Ground state of 18 particles with the Coulomb repulsion 1/r on an open cylinder

18 identical classical particles lie on the cylinder ρ = 1, 0 ≤ z ≤ 2 (ρ is the distance from the z axis). Each of the 153 pairs adds v = 1/r, with r the straight-line distance. Enclose the lowest energy E₀ over all configurations.

Bounds are rounded outwards (lower ones down, upper ones up). Gaps come from the printed bounds.

The tangent in r² at r = 2.06 gives v ≥ 0.72815 − 0.057197r² (rounded outwards). All points lie in a ball of squared radius 2, so Σ_pairs r² ≤ 648, and E₀ ≥ 74.3. A regular 18-gon at ρ = 1 has the distances 0.347, 0.684, 1, 1.286, 1.532, 1.732, 1.879, 1.97, 2. Unrounded, they give v = 2.8794, 1.4619, 1.0000, 0.77786, 0.65270, 0.57735, 0.53209, 0.50771, 0.50000, so E₀ ≤ 155.6.

The best of 600 numerical descents (point group C2v), with its particles grouped by place on the meridian, and with distances and energies from the unrounded positions:
particles | ρ | z | azimuths φ (°) | nearest r | Σv within
7 | 1 | 0 | 0 50 102 153 205 257 308 | 0.84 to 0.88 | 16.137
4 | 1 | 1 | 72 162 248 338 | 1.01 to 1.07 | 3.831
7 | 1 | 2 | 0 50 102 153 205 257 308 | 0.84 to 0.88 | 16.137
Pairs between rows add 17.985 (1 with 2), 20.448 (1 with 3), 17.985 (2 with 3). The total, verified and rounded up, gives E₀ ≤ 92.53.

Let K(x, x′) = Σ_m K_m(s, s′) cos m(φ − φ′), s being the place on the meridian. If each K_m is a positive semidefinite form in a few functions of s, then Σ_ij K, with i = j included, is a sum of squares. Subtracting it and sharing the one-body terms among the pairs gives E₀ ≥ 153 min [v − 2K(x, x′) + W(x) + W(x′)] with W = −K(x, x)/17. With functions adapted to the trial configuration above, a semidefinite program picks K at sampled positions, and the minimum is then bounded rigorously on small cells that cover all positions. Its dual, the relaxed optimum, is a pair distribution that no configuration need have. The table gives its (uncertified) particle count and mean z in zones cut midway between the rows above. Gaps are relative to 18a|v′(a)| = 21.1, with a = 0.853 the median nearest distance.
functions for m = 0, 1, … | relaxed optimum | lower bound | gap | seconds
4 2 2 | 8.08 at ≈0, 1.89 at 1, 8.03 at 2 | 85.91 | 31% | 6.4
4 3 3 2 1 | 8.06 at ≈0, 1.88 at 1, 8.06 at 2 | 89.98 | 12% | 6.0
6 5 4 4 3 3 | 7.5 at ≈0, 3 at 1, 7.5 at 2 | 92.24 | 1.4% | 5.7
8 7 6 6 6 5 4 3 2 | 7.43 at ≈0, 3.14 at 1, 7.43 at 2 | 92.37 | 0.76% | 5.8
10 9 9 9 8 8 7 7 6 5 4 2 | 7.43 at ≈0, 3.15 at 1, 7.42 at 2 | 92.37 | 0.76% | 7.4

A harmonic costs nothing on a thin ring where its own sum vanishes. On the trial's first row of 7, the unrounded angles give Σ_ij cos m(φ − φ′) = 0.0008, 0.0002, 0.02, 0.03, 0.0009, 0.03, 48.73, 0.05, 0.004, 0.18, 0.26 for m = 1 to 11. Of the best kernel's gap of 0.16 (with shares from unrounded values), 58% is the trial's Σ_ij K, led by m = 0 (43%), m = 8 (7%) and m = 7 (4%). Passing from sampled positions to whole cells loses 4%, and the rest is pairs above the minimum.

The number n of particles with 0.5 < z < 1.5 is 4 in the trial and 3.15 in the best kernel's relaxed optimum. Once n is fixed, pairs with two, one or no particles there can have separate minima. For n = 4 a new kernel gives 6 × 0.64785 + 56 × 0.61273 + 91 × 0.59678 ≥ 92.50. One more kernel is made for n = 0 to 3 together and one for n = 5 to 18 together (17 s in all), and each n takes the best bound from any kernel, the earlier ones included:
n | E, at least
0 to 1 | 92.56
2 | 92.47
3 | 92.37
4 | 92.50
5 | 93.06
6 | 93.78
7 to 18 | 94.44
Bounds above 92.53 rule out all but n = 2 to 4 for a ground state. In all, 92.37 ≤ E₀ ≤ 92.53, a gap of 0.76% against the tangent's 86%.